Weighted Anderson clusters for the spin-1 Heisenberg bond-alternating chain with four-spin exchange

Each cell n ∈ ℤ has spins aₙ and bₙ of length 1 (ħ = 1), and

H = Σₙ [aₙ·bₙ − 2 bₙ·aₙ₊₁ + 0.5 [(aₙ·bₙ)(aₙ₊₁·bₙ₊₁) + (bₙ·aₙ₊₁)(bₙ₊₁·aₙ₊₂)]].

Bound the ground-state energy per cell, e, by sharing each coupling among its copies in a finite cluster, equally and then optimally.

Gaps come from the printed, rounded bounds.

If the translates of K add up to H, then e is at least K's lowest level. All bounds are verified and rounded outwards. On the consecutive sites a₁, b₁, a₂, b₂, a₃ (written a₁…a₃), equal shares give

K = (1/2) [a₁·b₁ + a₂·b₂ + (a₁·b₁)(a₂·b₂) + (b₁·a₂)(b₂·a₃)] − b₁·a₂ − b₂·a₃.

The lowest sectors of K begin at −2.559 for total spin 1 (15 multiplets), −2.495 for 2 (15), −2.73403 for 3 (10) and −1.935 for 4 (4). So e ≥ −2.735.

The lowest multiplet has ⟨a₁·b₁⟩ = −1.83 and ⟨a₂·b₂⟩ = 0.89; ⟨b₁·a₂⟩ = 0.76 and ⟨b₂·a₃⟩ = 1.00. To first order, moving part of a positive coupling to a copy with a higher mean, or of a negative coupling to a copy with a lower mean, raises the level. Optimizing and rounding gives

K = 0.48 a₁·b₁ + 0.52 a₂·b₂ − 1.26 b₁·a₂ − 0.74 b₂·a₃ + 0.5 (a₁·b₁)(a₂·b₂) + 0.5 (b₁·a₂)(b₂·a₃).

The lowest sectors of K begin at −2.623 for total spin 1, −2.578 for 2, −2.639 for 3 and −1.950 for 4. So e ≥ −2.639. This cluster's −2.632 in the table below uses the shares before rounding.

Matrix-product states of bond dimension χ give e ≤ −2.437 (χ = 2), −2.525 (χ = 4), −2.536 (χ = 8), −2.539 (χ = 16) and −2.540 (χ = 32 to 48). For 6 of the 10 clusters tried, picked by their results, the table has the lower bound with equal shares, that level's total spin, and the bound with optimized shares. A gap is the distance to −2.540 as a fraction of |e| ≈ 2.540.

cluster | spins | states | equal shares | total spin | gap | optimized | gap | time
a₁…a₃ | 5 | 243 | −2.735 | 3 | 7.7% | −2.632 | 3.6% | 0.04 s
a₁…b₃ | 6 | 729 | −3.063 | 2 | 21% | −2.588 | 1.9% | 0.1 s
a₁…a₄ | 7 | 2187 | −3.038 | 1 | 20% | −2.579 | 1.5% | 0.6 s
a₁…b₄ | 8 | 6561 | −2.589 | 0 | 1.9% | −2.570 | 1.2% | 1 s
b₁…a₅ | 8 | 6561 | −3.007 | 0 | 18% | −2.577 | 1.5% | 3 s
a₁…a₅ | 9 | 19683 | −2.624 | 1 | 3.3% | −2.565 | 0.98% | 6 s

So −2.565 ≤ e ≤ −2.540. The lower bound comes from the row a₁…a₅, whose shares are listed below. Optimized, a₁…b₃ already beats the −2.589 of eight spins with equal shares. On a₁…a₄ optimizing gains 0.459. With the rest kept equal, reweighting aₙ·bₙ alone recovers 95% of the unrounded gain; bₙ·aₙ₊₁ alone, 4%; (aₙ·bₙ)(aₙ₊₁·bₙ₊₁) and (bₙ·aₙ₊₁)(bₙ₊₁·aₙ₊₂) alone, 7% (separate gains need not add up).

On a₁…a₅, the rounded shares below, listed from left to right, prove e ≥ −2.565. At the optimum, some state of the lowest level gives all copies of a term one mean. The means are uncertified.

term | copies' means at equal shares | new shares | common mean at the optimum | trial state
aₙ·bₙ | −1.78, 0.95, −1.73, 0.92 | 0.112, 0.325, 0.386, 0.177 | −0.380 | −0.378
bₙ·aₙ₊₁ | 0.85, 0.82, 0.87, 1.00 | −0.45, −0.827, −0.606, −0.117 | 0.904 | 0.892
(aₙ·bₙ)(aₙ₊₁·bₙ₊₁) | −1.72, −1.66, −1.65 | 0.094, 0.265, 0.141 | −1.606 | −1.586
(bₙ·aₙ₊₁)(bₙ₊₁·aₙ₊₂) | 0.68, 0.81, 0.87 | 0.183, 0.244, 0.073 | 0.852 | 0.828

Periodic rings have the uncertified energies per cell −2.564931 for 4 cells (inside [−2.565, −2.540]) and −2.3184 for 5 (above).

With coupling J on (aₙ·bₙ)(aₙ₊₁·bₙ₊₁) and (bₙ·aₙ₊₁)(bₙ₊₁·aₙ₊₂), the cluster a₁…a₃ has these rounded best shares. The upper bounds use χ ≤ 16.

J | equal-share bound | shares of aₙ·bₙ | bₙ·aₙ₊₁ | e ≥ | e ≤
0.25 | −2.638 | 0.5, 0.5 | −1.5, −0.5 | −2.630 | −2.605
0.75 | −3.056 | 0.46, 0.54 | −1.12, −0.88 | −2.913 | −2.769
1 | −3.5 | 0.5, 0.5 | −1.1, −0.9 | −3.408 | −3.160
1.5 | −4.802 | 0.54, 0.46 | −1.06, −0.94 | −4.719 | −4.329